Two strictly correlated electrons in a dot of 10 squares

In the continuous plane, the density ρ is constant on unit squares, listed with their lowest corners: A (2,0) 0.15, B (3,0) 0.1, C (0,1) 0.1, D (1,1) 0.2, E (2,1) 0.25, F (3,1) 0.2, G (0,2) 0.15, H (1,2) 0.2, J (2,2) 0.45, K (3,2) 0.2. Pairs at distance d repel with w = 1/d. V is the least mean repulsion of any plan, a joint distribution of the 2 positions with density ρ.

Bounds on V are rounded outwards (lower ones down, upper ones up). Gaps come from the printed numbers.

With ∫rρ = (4.6, 3.75) and ∫r²ρ ≈ 20.73, the mean d² of a pair is at most about 2(20.73 − 35.22/2) = 6.24, which would need a fixed centre of mass. As w is falling and convex in d², V ≥ 0.400.

A plan on cell centres becomes a continuous one, with the same distances, when all particles slide together across their cells. This one gives V ≤ 0.508:
probability | cells | d² | repulsion, rounded
0.15 | AJ | 4 | 0.5000
0.1 | BJ | 5 | 0.4472
0.1 | CJ | 5 | 0.4472
0.1 | DJ | 2 | 0.7071
0.1 | DK | 5 | 0.4472
0.15 | EG | 5 | 0.4472
0.1 | EK | 2 | 0.7071
0.2 | FH | 5 | 0.4472

For a lower bound, take any plan and round each coordinate up or down at random, independently and without bias, to a mesh of spacing h. That adds a variance of h²/6 on average, so if w″ ≤ κ the repulsion rises by at most κh²/6 for each pair and axis, or κh²/3 in all. Lowering 1/d to (3c² − d²)/(2c³) for d < c makes κ = 2/c³. Whatever the plan, each cell's weight goes equally to its corners, giving node occupations m. So for any potential u on the nodes, the rounded plan costs at least the mesh bound, Σmu + min(repulsion − Σu), minimized over all their configurations. For h = 1 and c = 2.4, with an optimal u rounded:
y = 0, x = 2, 3, 4: m = 0.0375, 0.0625, 0.025; u = 0.087, 0.07, 0.001
y = 1, x = 0, 1, 2, 3, 4: m = 0.025, 0.075, 0.15, 0.175, 0.075; u = 0, 0.128, 0.218, 0.198, 0.092
y = 2, x = 0, 1, 2, 3, 4: m = 0.0625, 0.1625, 0.275, 0.275, 0.1; u = 0.017, 0.145, 0.273, 0.236, 0.109
y = 3, x = 0, 1, 2, 3, 4: m = 0.0375, 0.0875, 0.1625, 0.1625, 0.05; u = 0, 0.076, 0.167, 0.146, 0.056
Rounded down, Σmu is 0.3273 and the minimum is 0.079, with particles at (2, 2) and (2, 2).

Finer meshes, with upper bounds from sliding plans across cells of side h (the best of which stands for V in gap/V), give
h | nodes | c | mesh bound | κh²/3, rounded up | V ≥ | V ≤ | gap/V | time
1 | 18 | 2.4 | 0.406 | 0.049 | 0.357 | 0.508 | 34% | 0.02 s
1/2 | 55 | 2.2 | 0.432 | 0.016 | 0.416 | 0.461 | 10% | 0.02 s
1/3 | 112 | 2.1 | 0.4390 | 0.0080 | 0.4310 | 0.4533 | 5.0% | 0.04 s
1/4 | 189 | 2.1 | 0.4403 | 0.0045 | 0.4358 | 0.4512 | 3.4% | 0.07 s
1/6 | 403 | 2 | 0.4442 | 0.0024 | 0.4418 | 0.4495 | 1.7% | 0.3 s
1/8 | 697 | 2 | 0.4445 | 0.0014 | 0.4431 | 0.4490 | 1.3% | 0.6 s

Averages over the finest plan (uncertified):
one electron in | its partner's position | distance
A, around (2.5, 0.5) | (2.4, 2.7) | 2.2
B, around (3.5, 0.5) | (2.2, 2.3) | 2.3
C, around (0.5, 1.5) | (2.8, 2.2) | 2.4
D, around (1.5, 1.5) | (3.4, 2.4) | 2.2
E, around (2.5, 1.5) | (1.7, 2.7) | 2.2
F, around (3.5, 1.5) | (1.5, 2.3) | 2.3
G, around (0.5, 2.5) | (2.7, 1.8) | 2.4
H, around (1.5, 2.5) | (3.3, 1.4) | 2.2
J, around (2.5, 2.5) | (2.1, 0.9) | 2.2
K, around (3.5, 2.5) | (1.6, 1.6) | 2.2